⁶¹Zn in the p3/2–f5/2–p1/2–g9/2 shell model with a contact force

⁶¹Zn is modelled as two protons and three neutrons outside an inert ⁵⁶Ni core, in the finite basis of the orbits 1p3/2, 0f5/2, 1p1/2 and 0g9/2 at ε = 0, 0.8, 1.1 and 3.5 MeV. They interact only through the contact force −C b³ δ(r₁ − r₂), for oscillator orbitals of length b, with C = 50 MeV. Bound the ground-state energy E, the lowest of 29,440 levels.

Bounds are rounded outwards (lower ones down, upper ones up). Gaps come from the printed numbers, and each set of other percentages is rounded to sum to 100%, counting any unlisted rest.

Some diagonal elements of the interaction V, in MeV:
p3/2–p3/2, J = 0…3: −1.80, −1.08, −0.36, −1.08
p3/2–f5/2, J = 1…4: −1.23, −0.49, −0.25, −0.49 (T = 0) and 0, −0.12, 0, −0.39 (T = 1)
f5/2–f5/2, J = 0…5: −1.82, −0.99, −0.42, −0.56, −0.17, −0.87
Between J = 0 pairs in p3/2, f5/2, p1/2, g9/2, V ≈ [−1.80, −0.84, −1.27, −1.01; −0.84, −1.82, −0.59, −1.96; −1.27, −0.59, −0.90, −0.71; −1.01, −1.96, −0.71, −2.39].

Average over all determinants of protons (p3/2)², neutrons (p3/2)³. Pair counts times means of the unrounded V, isospin 0 then 1, are 3.75·(−1.080) + 6.25·(−0.600) for p3/2–p3/2. With Σε = 0, this centroid gives E ≤ −7.80.

H is the sum over 10 pairs of V + (ε₁ + ε₂)/4, whose lowest eigenvalues, with their (J, T), are at least −4.386 (0⁺, 1), −3.016 (1⁺, 0), −1.560 (1⁺, 0) and −1.338 (2⁻, 0). So E ≥ 10·(−4.386) ≥ −43.86. By Sasaki's bound one pair state holds at most (5 − 1)/2 = 2 pairs, so filling the multiplets gives E ≥ 6·(−4.386) + 4·(−3.016) ≥ −38.38.

Minimizing ⟨H⟩ over two-body density matrices that obey necessary conditions gives a lower bound. Coupled to good angular momentum, the matrix has 133 entries, with ⟨T²⟩ ≥ 3/4. D, Q and G require ⟨O†O⟩ ≥ 0 for O = aa, a†a† and a†a, and T1 and T2 require ⟨O†O + OO†⟩ ≥ 0 for a†a†a† and a†a†a, in blocks labelled by the rank, parity and isospin of O. Where a row's optimum clearly violates a block not yet imposed, one is named.
conditions | blocks, largest size | E ≥ | gap | violated eigenvalue | time
D | 26, 6 | −43.86 | 661% | G(1⁺, 0): −0.57 | 30 ms
DQ | 52, 6 | −43.86 | 661% | G(1⁺, 0): −0.57 | 0.1 s
DG | 58, 9 | −16.24 | 78% | T2(3/2⁻, 1/2): −0.064 | 0.1 s
DQG | 84, 9 | −16.24 | 78% | T2(3/2⁻, 1/2): −0.064 | 0.2 s
+T1 | 130, 34 | −16.24 | 78% | T2(3/2⁻, 1/2): −0.064 | 1 s
+T2 | 181, 102 | −15.17 | 55% | – | 12 s
From above, Hartree–Fock (0.2 s) gives −10.22 and diagonalization in the better parity sector (14,899 states, 0.5 s) gives −12.54. So −15.17 ≤ E ≤ −12.54 MeV, with the lower bound from the +T2 row, whose own certificate isn't printed. Gaps to that upper bound are shares of 4.74 MeV, the trial state's gain below the centroid.

In the trial state, the DQG certificate's squares make up its gap of 3.70 MeV (G 87%, D 13%). Of its 32 G blocks, these matter most. Listed, from unrounded values, are the lowest eigenvalue at the DQ optimum, the MeV lost if the block is dropped, its squares' value in the trial state, and the main transitions in its leading square.
block | eigenvalue | loss | value | transitions
(1⁺, 0) | −0.57 | 4.6 | 1.07 | 98% g9/2→g9/2
(1⁺, 1) | −0.06 | 0.39 | 1.05 | 38% g9/2→g9/2, 19% p3/2→p3/2, 17% p1/2→p3/2
(2⁺, 0) | −0.51 | 0.36 | 0.21 | 49% f5/2→p1/2, 25% f5/2→p3/2, 21% p1/2→f5/2
(3⁻, 0) | −0.32 | 0.27 | 0.24 | 83% g9/2→p3/2, 9% g9/2→f5/2, 5% p3/2→g9/2
(4⁺, 0) | −0.47 | 0.23 | 0.35 | 81% f5/2→p3/2, 19% p3/2→f5/2
(5⁻, 0) | −0.32 | 0.15 | 0.13 | 55% g9/2→p1/2, 23% g9/2→p3/2, 10% g9/2→f5/2
(3⁺, 0) | −0.57 | 0.15 | 0.07 | 95% g9/2→g9/2, 4% f5/2→f5/2
(4⁻, 0) | −0.32 | 0.039 | 0.06 | 60% g9/2→p3/2, 32% g9/2→f5/2, 5% f5/2→g9/2

The orbits' occupations (uncertified), and the number of pairs in the fullest J = 0 isotriplet, with I the total spin:
optimum | p3/2 | f5/2 | p1/2 | g9/2 | pairs | ⟨I²⟩
DQ | 1.52 | 1.58 | 0.60 | 1.30 | 10.00 | −156.3
DQG | 2.85 | 0.92 | 0.86 | 0.36 | 2.18 | 0.3
+T1 | 2.85 | 0.92 | 0.86 | 0.36 | 2.18 | 0.3
+T2 | 3.33 | 0.52 | 0.91 | 0.24 | 2.09 | 0.3
Hartree–Fock | 4.24 | 0.003 | 0.76 | 0 | 1.09 | 8.9
diagonalization | 3.92 | 0.21 | 0.78 | 0.09 | 1.56 | 3.8
The +T2 optimum is still no state, as an odd number of nucleons has ⟨I²⟩ ≥ 3/4.

The lowest level of each of these spins, with the same H, has these two lower bounds and upper bound:
I | DQG | +T2 | E ≤
1/2 | −16.23 | −15.17 | −12.00
3/2 | −16.17 | −15.08 | −12.54
5/2 | −16.05 | −14.91 | −11.94
7/2 | −15.84 | −14.65 | −9.67
9/2 | −15.55 | −14.27 | −10.20
11/2 | −15.15 | −13.74 | −7.46
13/2 | −14.60 | −13.07 | −7.52
These figures can't order I = 1/2, 5/2, 7/2, 9/2, 11/2 or 13/2 against I = 3/2.